Ground-state bootstrap of coupled anharmonic modes

On the whole of ℝ², with ħ = 1, H = ½(p_x² + p_y²) + V and
  V = −x² + x⁴ + 0.1y⁴ − 0.1x²y.
Bound the ground energy E₀ on both sides.

Bounds, including derived ones, are rounded outwards (lower ones down, upper ones up). Widths and growth factors come from the printed numbers, and keep two significant digits.

The ground state is invariant under x → −x. The partial derivatives of V are
  V_x = 4x³ − 0.2xy − 2x
  V_y = 0.4y³ − 0.1x²
Stationarity, ⟨[H, O]⟩ = 0, gives
  O = xp_x: ⟨p_x²⟩ = 4⟨x⁴⟩ − 0.2⟨x²y⟩ − 2⟨x²⟩
  O = yp_y: ⟨p_y²⟩ = 0.4⟨y⁴⟩ − 0.1⟨x²y⟩
  O = p_y: 0.4⟨y³⟩ − 0.1⟨x²⟩ = 0
So E₀ = ⟨ε⟩, with ε = 3x⁴ + 0.3y⁴ − 0.25x²y − 2x².

Every state has ⟨O†O⟩ ≥ 0, and the ground state also has ⟨O†[H, O]⟩ ≥ 0, as O cannot lower its energy. For O = ∂_x + W, with a polynomial W, these are ⟨P⟩ ≥ 0 and ⟨N⟩ ≥ 0, where
  P = xV_x + W² − W_x, N = ½V_xx − 2WV_x + 0.5|∇W|², and likewise in the other variables.

From below:
  O = ∂_x + 0.8x: P₁ = 4x⁴ − 0.2x²y − 1.36x² − 0.8
  O = ∂_y + 0.6y − 0.2x²: P₂ = 0.04x⁴ + 0.4y⁴ − 0.34x²y + 0.36y² − 0.6
  ε − 0.5P₁ − 0.5P₂ = 0.98x⁴ + 0.1y⁴ + 0.02x²y − 1.32x² − 0.18y² + 0.7
This equals 0.14 + Σ vᵀGv, where the positive pivots of G's Gaussian elimination show that it is a sum of squares:
  v = (y², x², 1), G = [0.1, −0.0065, −0.09; −0.0065, 0.98, −0.666; −0.09, −0.666, 0.56], pivots ≈ 0.10, 0.98, 0.018
  v = (xy, x), G = [0.013, 0.01; 0.01, 0.012], pivots ≈ 0.013, 0.0043
Hence E₀ ≥ 0.14.

From above:
  O = ∂_x + 3x: N₃ = −24x⁴ + 1.2x²y + 18x² − 0.1y + 3.5
  O = ∂_y + 1.2y: N₄ = −0.96y⁴ + 0.24x²y + 0.6y² + 0.72
  −ε − 0.14N₃ − 0.42N₄ − 0.01V_y = 0.36x⁴ + 0.1032y⁴ − 0.0188x²y − 0.004y³ − 0.519x² − 0.252y² + 0.014y − 0.7924
This equals −1.16 + vᵀGv:
  v = (y², x², y, 1), G = [0.1032, 0, −0.002, −0.13; 0, 0.36, −0.0094, −0.2595; −0.002, −0.0094, 0.008, 0.007; −0.13, −0.2595, 0.007, 0.3676], pivots ≈ 0.10, 0.36, 0.0077, 0.016
Hence E₀ ≤ 1.16.

Give weight 1 to x and y and weight 2 to each momentum. Both conditions, for all O up to a total weight, and stationarity, for products of two such O, form a semidefinite program in the moments. Its least and greatest ⟨H⟩ bound E₀, and its duals are checked exactly. The width between the bounds is relative to the zero-point energy, E₀ − min V ≈ 0.916.

constraints | free moments | lower | upper | width | seconds
⟨V⟩ with position moments only | 8 | −0.2694 | none | — | 0.02
weight 2, without ⟨O†[H, O]⟩ ≥ 0 | 7 | 0.182 | none | — | 0.02
weight 2 (8 operators) | 10 | 0.182 | 1.120 | 1.0 | 0.04
weight 3 (16 operators) | 20 | 0.6377 | 0.741 | 0.11 | 0.09
weight 4 (30 operators) | 30 | 0.646497 | 0.6500 | 0.0038 | 0.2
weight 5 (50 operators) | 48 | 0.64655256 | 0.646566 | 1.5×10⁻⁵ | 0.7
weight 6 (80 operators) | 65 | 0.646552822 | 0.64655295 | 1.4×10⁻⁷ | 3

Trial states give E₀ ≤ 0.64689 (Hartree product) and E₀ ≤ 0.646552828 (44 oscillator states a variable). The bootstrap's upper bound passes the first at weight 5.

With constraints left out at weight 4, each bound's distance from the opposite end of the best interval, [0.646552822, 0.646552828], grows by the factor in brackets:

restriction | lower | upper
momenta appear in no product | 0.632 (×260) | 1.116 (×140)
no product of two momenta | 0.64602 (×9.5) | 0.6501 (×1.0)
no O above weight 2 mixes variables | 0.646486 (×1.2) | 0.6510 (×1.3)
⟨O†[H, O]⟩ ≥ 0 only to weight 3, stationarity kept | 0.6377 (×160) | 0.740 (×27)
no O of weight 4 acts on x | 0.6387 (×140) | 0.730 (×24)

The same constraints bound other means. The further columns are uncertified.

mean of | certified at weight 4 | a loose optimum at weight 2, without ⟨O†[H, O]⟩ ≥ 0 | Hartree product state
y | [0.0580, 0.0597] | 0.064 | 0.059
x² | [0.3787, 0.3845] | 0.6508 | 0.38
y² | [0.6202, 0.6222] | 0.86 | 0.62
x²y² | [0.2353, 0.2409] | 0.56 | 0.24
x⁴ | [0.3668, 0.3704] | 0.4235 | 0.37
p_x² | [0.7041, 0.7081] | 0.38 | 0.70

The loose optimum has ⟨x⁴⟩/⟨x²⟩² = 1.00, as if |x| took a single value, while the true ratio is in [2.48, 2.59]. The covariance of x² and y² is in [−0.0040, 0.0061], which leaves its sign open. O = x + 0.04xy − 0.11x³ has zero mean, ⟨O[H, O]⟩ ≤ 0.3978 and ⟨O²⟩ ≥ 0.3066, so E₁ − E₀ ≤ 1.298 (diagonalization gives 0.801).